A lower bound worked in full for cyclic CH₄P₂, (4e, 4o)

The model geometry is C2, with these bond lengths in Å: each C–P 1.86; P1–P2 2.21; C–H1, C–H2 1.09; P1–H3, P2–H4 1.43. Angles: H1–C–P1 115°, H2–C–P1 118°, H3–P1–C 96°. Dihedrals: P2–C–P1–H3 90°, H1–C–P1–P2 about 113°, H2–C–P1–P2 about −110°. H is the Coulomb Hamiltonian of 4 electrons in the 4 natural orbitals of a ¹A CASSCF/def2-SVP solution, with 18 inner orbitals (10 a, 8 b) kept full.

Orbitals (C2 labels; main atomic weights):
1 (a): σ(C–P); P 3p 47%, C 2p 33%
2 (b): σ(C–P); C 2p 54%, P 3p 44%
3 (b): σ*(C–P); P 3p 49%, C 2p 39%
4 (a): σ*(C–P); P 3p 43%, C 2p 24%

With E_pq = Σ_σ a†_pσ a_qσ, and leaving out the constant energy of the nuclei and inner orbitals, H = Σ h_pq E_pq + ½ Σ (pq|rs)(E_pq E_rs − δ_qr E_ps). The integrals below, rounded to whole millihartrees (mEh), define this finite model, whose lower bounds say nothing about the continuum. Those not related to them by permutation symmetry are zero.
h₁₁ = −1892, h₂₂ = −1601, h₃₃ = −1141, h₄₄ = −1207, h₁₄ = −281, h₂₃ = 243
(11|11) = 498, (22|22) = 414, (33|33) = 465, (44|44) = 516, (11|22) = 418, (11|33) = 425, (11|44) = 491, (22|33) = 423, (22|44) = 418, (33|44) = 448
(12|12) = 77, (13|13) = 30, (14|14) = 121, (23|23) = 110, (24|24) = 34, (34|34) = 70
(11|14) = 112, (11|23) = −78, (12|13) = 2, (12|24) = −8, (12|34) = −67, (13|24) = −32, (14|22) = 82, (14|23) = −93, (14|33) = 104, (14|44) = 133, (22|23) = −89, (23|33) = −116, (23|44) = −95, (24|34) = 6

Enclose its lowest singlet energy E by a trial state and a certificate short enough to check.

Energy bounds are rounded outwards (lower ones down, upper ones up), and floors on eigenvalues and the certificate's constant are rounded down. Gaps come from the printed energies.

The determinant Φ with occupations |2200⟩ has E₀ = 2h₁₁ + 2h₂₂ + (11|11) + (22|22) + 4(11|22) − 2(12|12) = −4556. These orthogonal functions have its spin:
E₃₂E₄₁Φ, with squared norm 4 and coupling to Φ −2(13|24) + 4(14|23) = −308
E₃₂²Φ/2, with coupling to Φ (23|23) = 110, lies −2h₂₂ + 2h₃₃ − (22|22) + (33|33) − 4(11|22) + 4(11|33) + 2(12|12) − 2(13|13) = 1093 above it
E₄₁²Φ/2, with coupling to Φ (14|14) = 121
E₄₂²Φ/2, with coupling to Φ (24|24) = 34
On Φ and these, H − E₀ has the lower triangle [0; −308, 5854; 110, −238, 1093; 121, −238, 0, 1474; 34, 198, 70, 77, 1094]. The coefficients 1, 0.05, −0.09, −0.07, −0.03 give E ≤ −4556 − 33.9691/1.0239 ≤ −4589.17. Full CI, which is numerically exact, gives E ≤ −4594.316, so the correlation energy E₀ − E is 38.316 mEh.

On 4 electrons, H is a sum over pairs of K = (h + h′)/3 + v, where h and h′ act on the pair's two electrons and v is their repulsion. A singlet has on average 3 singlet and 3 triplet pairs. Each costs at least K's lowest eigenvalue for its spin (the D condition). The normalized pair 11 has 2×(−1892)/3 + 498 = −763.3, and 12 has (−1892 − 1601)/3 + 418 ± 77. Here are K's blocks, as rounded lower triangles, each with a floor on its eigenvalues that was proved by exact elimination.
Singlet 11, 14, 22, 23, 33, 44: [−763.3; 25.9, −421.0; 77.0, −11.3, −653.3; 2.8, −99.0, −11.3, −381.0; 30.0, 0, 110.0, −49.5, −295.7; 121.0, 55.6, 34.0, 8.5, 70.0, −288.7] ≥ −822.6
Singlet 12, 13, 24, 34: [−669.3; 5.0, −556.0; −19.7, −160.0, −484.0; −125.0, 10.3, −8.0, −264.7] ≥ −708.3
Triplet 12, 13, 24, 34: [−823.3; 1.0, −616.0; 3.7, 26.0, −552.0; 61.0, −10.3, −20.0, −404.7] ≥ −832.3
Triplet 14, 23: [−663.0; −35.0, −601.0] ≥ −678.8
So E ≥ −3×822.6 − 3×832.3 = −4964.7, a gap of 967% of the correlation energy.

Holes give the Q condition. The full shell has the Fock elements F₁₁ = −1892 + 498 + 2×418 − 77 + 2×425 − 30 + 2×491 − 121 = 1046, F₂₂ = −1601 + 414 + 2×418 − 77 + 2×423 − 110 + 2×418 − 34 = 1110, F₃₃ = −1141 + 465 + 2×425 − 30 + 2×423 − 110 + 2×448 − 70 = 1706, F₄₄ = −1207 + 516 + 2×491 − 121 + 2×418 − 34 + 2×448 − 70 = 1798, F₁₄ = 344 and F₂₃ = −316, and the energy tr(h + F) = −181. Its 4 holes have −F for h and the same repulsion, and form 3 singlet and 3 triplet pairs.
Singlet 11, 14, 22, 23, 33, 44: [−199.3; −3.8, −336.0; 77.0, −11.3, −326.0; 2.8, −99.0, 23.1, −405.7; 30.0, 0, 110.0, −15.1, −672.3; 121.0, 25.9, 34.0, 8.5, 70.0, −682.7] ≥ −766.5
Singlet 12, 13, 24, 34: [−223.7; 29.3, −462.3; −40.7, −160.0, −517.3; −125.0, −10.7, 16.3, −650.0] ≥ −684.2
Triplet 12, 13, 24, 34: [−377.7; 25.3, −522.3; 24.7, 26.0, −585.3; 61.0, 10.7, 4.3, −790.0] ≥ −799.1
Triplet 14, 23: [−578.0; −35.0, −625.7] ≥ −644.3
So E ≥ −181 − 3×766.5 − 3×799.1 = −4877.8, a gap of 740%.

Subtracting squares first does better. Let γ_pq = ⟨E_pq⟩ and Γ_pq,rs = Σ_στ ⟨a†_pσ a†_qτ a_sτ a_rσ⟩ = Γ_qp,sr = Γ_rs,pq in a real state, so that ⟨H⟩ = Σ h_pq γ_pq + ½ Σ (pr|qs) Γ_pq,rs. ‖B‖² is ⟨B†B⟩ summed over any spin components, and P†_pq = a†_p↑a†_q↓ + a†_q↑a†_p↓ (one term if p = q).
s₁ = ‖P†₁₂ − 0.37P†₂₄ − 0.13P†₃₄‖² = 2.3076 − γ₁₁ − 1.1369γ₂₂ − 0.0169γ₃₃ − 0.1538γ₄₄ + 0.74γ₁₄ − 0.0962γ₂₃ + Γ₁₂,₁₂ + Γ₁₂,₂₁ + 0.1369Γ₂₄,₂₄ + 0.1369Γ₂₄,₄₂ + 0.0169Γ₃₄,₃₄ + 0.0169Γ₃₄,₄₃ − 0.74Γ₁₂,₂₄ − 0.26Γ₁₂,₃₄ − 0.74Γ₁₂,₄₂ − 0.26Γ₁₂,₄₃ + 0.0962Γ₂₄,₃₄ + 0.0962Γ₂₄,₄₃
s₂ = ‖P†₂₂ + 0.53P†₁₁ + 0.1P†₃₃ + 0.07P†₄₄‖² = 1.2958 − 0.2809γ₁₁ − γ₂₂ − 0.01γ₃₃ − 0.0049γ₄₄ + 0.14045Γ₁₁,₁₁ + 0.5Γ₂₂,₂₂ + 0.005Γ₃₃,₃₃ + 0.00245Γ₄₄,₄₄ + 0.53Γ₁₁,₂₂ + 0.053Γ₁₁,₃₃ + 0.0371Γ₁₁,₄₄ + 0.1Γ₂₂,₃₃ + 0.07Γ₂₂,₄₄ + 0.007Γ₃₃,₄₄
s₃ = ‖E₁₂ − 0.72E₄₃ − 0.1E₂₁ − 0.08E₂₄‖² = 0.01γ₁₁ + γ₂₂ + 0.5184γ₃₃ + 0.0064γ₄₄ + 0.016γ₁₄ + 1.01Γ₁₂,₂₁ + 0.0064Γ₂₄,₄₂ + 0.5184Γ₃₄,₄₃ − 0.2Γ₁₁,₂₂ + 0.016Γ₁₂,₂₄ − 1.44Γ₁₃,₂₄ − 0.16Γ₁₄,₂₂ + 0.144Γ₁₄,₂₃ + 0.1152Γ₂₃,₄₄
s₄ = ‖E₁₄ − 0.74E₂₃ + 0.17E₄₁ − 0.17E₃₂‖² = 0.0289γ₁₁ + 0.0289γ₂₂ + 0.5476γ₃₃ + γ₄₄ + 1.0289Γ₁₄,₄₁ + 0.5765Γ₂₃,₃₂ + 0.34Γ₁₁,₄₄ − 0.5916Γ₁₂,₄₃ − 1.5378Γ₁₃,₄₂ + 0.2516Γ₂₂,₃₃
s₅ = ‖E₁₄ + 0.95E₂₃ + 0.17E₁₁ − 0.17E₂₂‖² = 0.0289γ₁₁ + 0.0289γ₂₂ + 0.9025γ₃₃ + γ₄₄ + 0.34γ₁₄ − 0.323γ₂₃ + 0.0289Γ₁₁,₁₁ − 0.0578Γ₁₂,₁₂ + Γ₁₄,₄₁ + 0.0289Γ₂₂,₂₂ + 0.9025Γ₂₃,₃₂ + 0.34Γ₁₁,₁₄ + 0.323Γ₁₂,₁₃ − 0.34Γ₁₂,₄₂ + 1.9Γ₁₃,₄₂ − 0.323Γ₂₂,₂₃
s₆ = ‖E₁₃ − 0.75E₂₄ − 0.05E₄₂ + 0.04E₃₁‖² = 0.0016γ₁₁ + 0.0025γ₂₂ + γ₃₃ + 0.5625γ₄₄ + 1.0016Γ₁₃,₃₁ + 0.565Γ₂₄,₄₂ + 0.08Γ₁₁,₃₃ − 0.16Γ₁₂,₃₄ − 1.504Γ₁₄,₃₂ + 0.075Γ₂₂,₄₄
s₇ = ‖P†₁₁ − 0.53P†₂₂ + 0.1P†₄₄ − 0.04P†₃₃‖² = 1.2925 − γ₁₁ − 0.2809γ₂₂ − 0.0016γ₃₃ − 0.01γ₄₄ + 0.5Γ₁₁,₁₁ + 0.14045Γ₂₂,₂₂ + 0.0008Γ₃₃,₃₃ + 0.005Γ₄₄,₄₄ − 0.53Γ₁₁,₂₂ − 0.04Γ₁₁,₃₃ + 0.1Γ₁₁,₄₄ + 0.0212Γ₂₂,₃₃ − 0.053Γ₂₂,₄₄ − 0.004Γ₃₃,₄₄
s₈ = ‖E₂₄ + 0.31E₂₁ − 0.11E₄₃ + 0.04E₁₂‖² = 0.0961γ₁₁ + 0.0016γ₂₂ + 0.0121γ₃₃ + γ₄₄ + 0.62γ₁₄ + 0.0977Γ₁₂,₂₁ + Γ₂₄,₄₂ + 0.0121Γ₃₄,₄₃ + 0.0248Γ₁₁,₂₂ + 0.62Γ₁₂,₂₄ − 0.0088Γ₁₃,₂₄ + 0.08Γ₁₄,₂₂ − 0.0682Γ₁₄,₂₃ − 0.22Γ₂₃,₄₄

In ⟨H⟩ − 51.2s₁ − 227.8s₂ − 110s₃ − 238.1s₄ − 29s₅ − 114s₆ − 45.1s₇ − 21s₈, these coefficients change:
constant: −2.3076×51.2 − 1.2958×227.8 − 1.2925×45.1 ≥ −471.63
γ₁₁: −1892 + 51.2 + 0.2809×227.8 − 0.01×110 − 0.0289×238.1 − 0.0289×29 − 0.0016×114 + 45.1 − 0.0961×21 ≈ −1742.73
γ₂₂: −1601 + 1.1369×51.2 + 227.8 − 110 − 0.0289×238.1 − 0.0289×29 − 0.0025×114 + 0.2809×45.1 − 0.0016×21 ≈ −1420.36
γ₃₃: −1141 + 0.0169×51.2 + 0.01×227.8 − 0.5184×110 − 0.5476×238.1 − 0.9025×29 − 114 + 0.0016×45.1 − 0.0121×21 ≈ −1465.62
γ₄₄: −1207 + 0.1538×51.2 + 0.0049×227.8 − 0.0064×110 − 238.1 − 29 − 0.5625×114 + 0.01×45.1 − 21 ≈ −1550.49
γ₁₄: −562 − 0.74×51.2 − 0.016×110 − 0.34×29 − 0.62×21 ≈ −624.53
γ₂₃: 486 + 0.0962×51.2 + 0.323×29 ≈ 500.29
Γ₁₁,₁₁: 249 − 0.14045×227.8 − 0.0289×29 − 0.5×45.1 ≈ 193.62
Γ₁₂,₁₂: 418 − 51.2 + 0.0578×29 ≈ 368.48
Γ₁₂,₂₁: 77 − 51.2 − 1.01×110 − 0.0977×21 ≈ −87.35
Γ₁₃,₃₁: 30 − 1.0016×114 ≈ −84.18
Γ₁₄,₄₁: 121 − 1.0289×238.1 − 29 ≈ −152.98
Γ₂₂,₂₂: 207 − 0.5×227.8 − 0.0289×29 − 0.14045×45.1 ≈ 85.93
Γ₂₃,₃₂: 110 − 0.5765×238.1 − 0.9025×29 ≈ −53.44
Γ₂₄,₂₄: 418 − 0.1369×51.2 ≈ 410.99
Γ₂₄,₄₂: 34 − 0.1369×51.2 − 0.0064×110 − 0.565×114 − 21 ≈ −59.12
Γ₃₃,₃₃: 232.5 − 0.005×227.8 − 0.0008×45.1 ≈ 231.32
Γ₃₄,₃₄: 448 − 0.0169×51.2 ≈ 447.13
Γ₃₄,₄₃: 70 − 0.0169×51.2 − 0.5184×110 − 0.0121×21 ≈ 11.86
Γ₄₄,₄₄: 258 − 0.00245×227.8 − 0.005×45.1 ≈ 257.22
Γ₁₁,₁₄: 224 − 0.34×29 = 214.14
Γ₁₁,₂₂: 77 − 0.53×227.8 + 0.2×110 + 0.53×45.1 − 0.0248×21 ≈ 1.65
Γ₁₁,₃₃: 30 − 0.053×227.8 − 0.08×114 + 0.04×45.1 ≈ 10.61
Γ₁₁,₄₄: 121 − 0.0371×227.8 − 0.34×238.1 − 0.1×45.1 ≈ 27.08
Γ₁₂,₁₃: −156 − 0.323×29 ≈ −165.37
Γ₁₂,₂₄: −16 + 0.74×51.2 − 0.016×110 − 0.62×21 ≈ 7.11
Γ₁₂,₃₄: −64 + 0.26×51.2 + 0.16×114 ≈ −32.45
Γ₁₂,₄₂: 164 + 0.74×51.2 + 0.34×29 ≈ 211.75
Γ₁₂,₄₃: −186 + 0.26×51.2 + 0.5916×238.1 ≈ −31.83
Γ₁₃,₂₄: −134 + 1.44×110 + 0.0088×21 ≈ 24.58
Γ₁₃,₄₂: −186 + 1.5378×238.1 − 1.9×29 ≈ 125.05
Γ₁₄,₂₂: −16 + 0.16×110 − 0.08×21 = −0.08
Γ₁₄,₂₃: −134 − 0.144×110 + 0.0682×21 ≈ −148.41
Γ₁₄,₃₂: −64 + 1.504×114 ≈ 107.46
Γ₂₂,₂₃: −178 + 0.323×29 ≈ −168.63
Γ₂₂,₃₃: 110 − 0.1×227.8 − 0.2516×238.1 − 0.0212×45.1 ≈ 26.36
Γ₂₂,₄₄: 34 − 0.07×227.8 − 0.075×114 + 0.053×45.1 ≈ 11.89
Γ₂₃,₄₄: 12 − 0.1152×110 + 0.22×21 ≈ 3.95
Γ₂₄,₃₄: −190 − 0.0962×51.2 ≈ −194.93
Γ₂₄,₄₃: 12 − 0.0962×51.2 ≈ 7.07
Γ₃₃,₄₄: 70 − 0.007×227.8 + 0.004×45.1 ≈ 68.59
Sharing each, unrounded, among its equal moments gives new integrals, and a new K.
Singlet 11, 14, 22, 23, 33, 44: [−774.59; 4.22, −759.72; 1.65, −0.06, −775.05; 2.83, −20.48, −1.32, −592.43; 10.61, 0, 26.36, −46.13, −514.43; 27.08, 40.89, 11.89, 2.79, 68.59, −519.23] ≥ −777.89
Singlet 12, 13, 24, 34: [−773.24; 2.70, −728.63; 5.34, 74.82, −638.41; −32.14, −0.09, −10.54, −546.38] ≥ −777.86
Triplet 12, 13, 24, 34: [−598.54; −1.30, −560.27; 1.77, −50.23, −520.17; −0.31, 0.09, −17.62, −570.09] ≥ −598.60
Triplet 14, 23: [−453.76; −127.93, −485.56] ≥ −598.58
So E ≥ −471.63 − 3×777.89 − 3×598.60 = −4601.10, a gap of 18%, and with the short trial state −4601.10 ≤ E ≤ −4589.17.

What each square buys, with the weights optimized afresh each time:
square | E ≥ with those up to it | E ≥ with all but it
s₁ | −4850 | −4639.2
s₂ | −4769.8 | −4785.9
s₃ | −4688.3 | −4695.3
s₄ | −4618.1 | −4684.3
s₅ | −4610.8 | −4610.7
s₆ | −4608.8 | −4610.3
s₇ | −4603.9 | −4608.7
s₈ | −4600.7 | −4603.9

A semidefinite program over all squares of aa, a†a† and a†a (DQG) certifies −4595.370 (a gap of 2.8%, in 0.02 s). Adding T1 and T2′, the sums of two squares of cubic operators whose three-electron terms cancel, gives −4594.367 (a gap of 0.13%, in 0.04 s).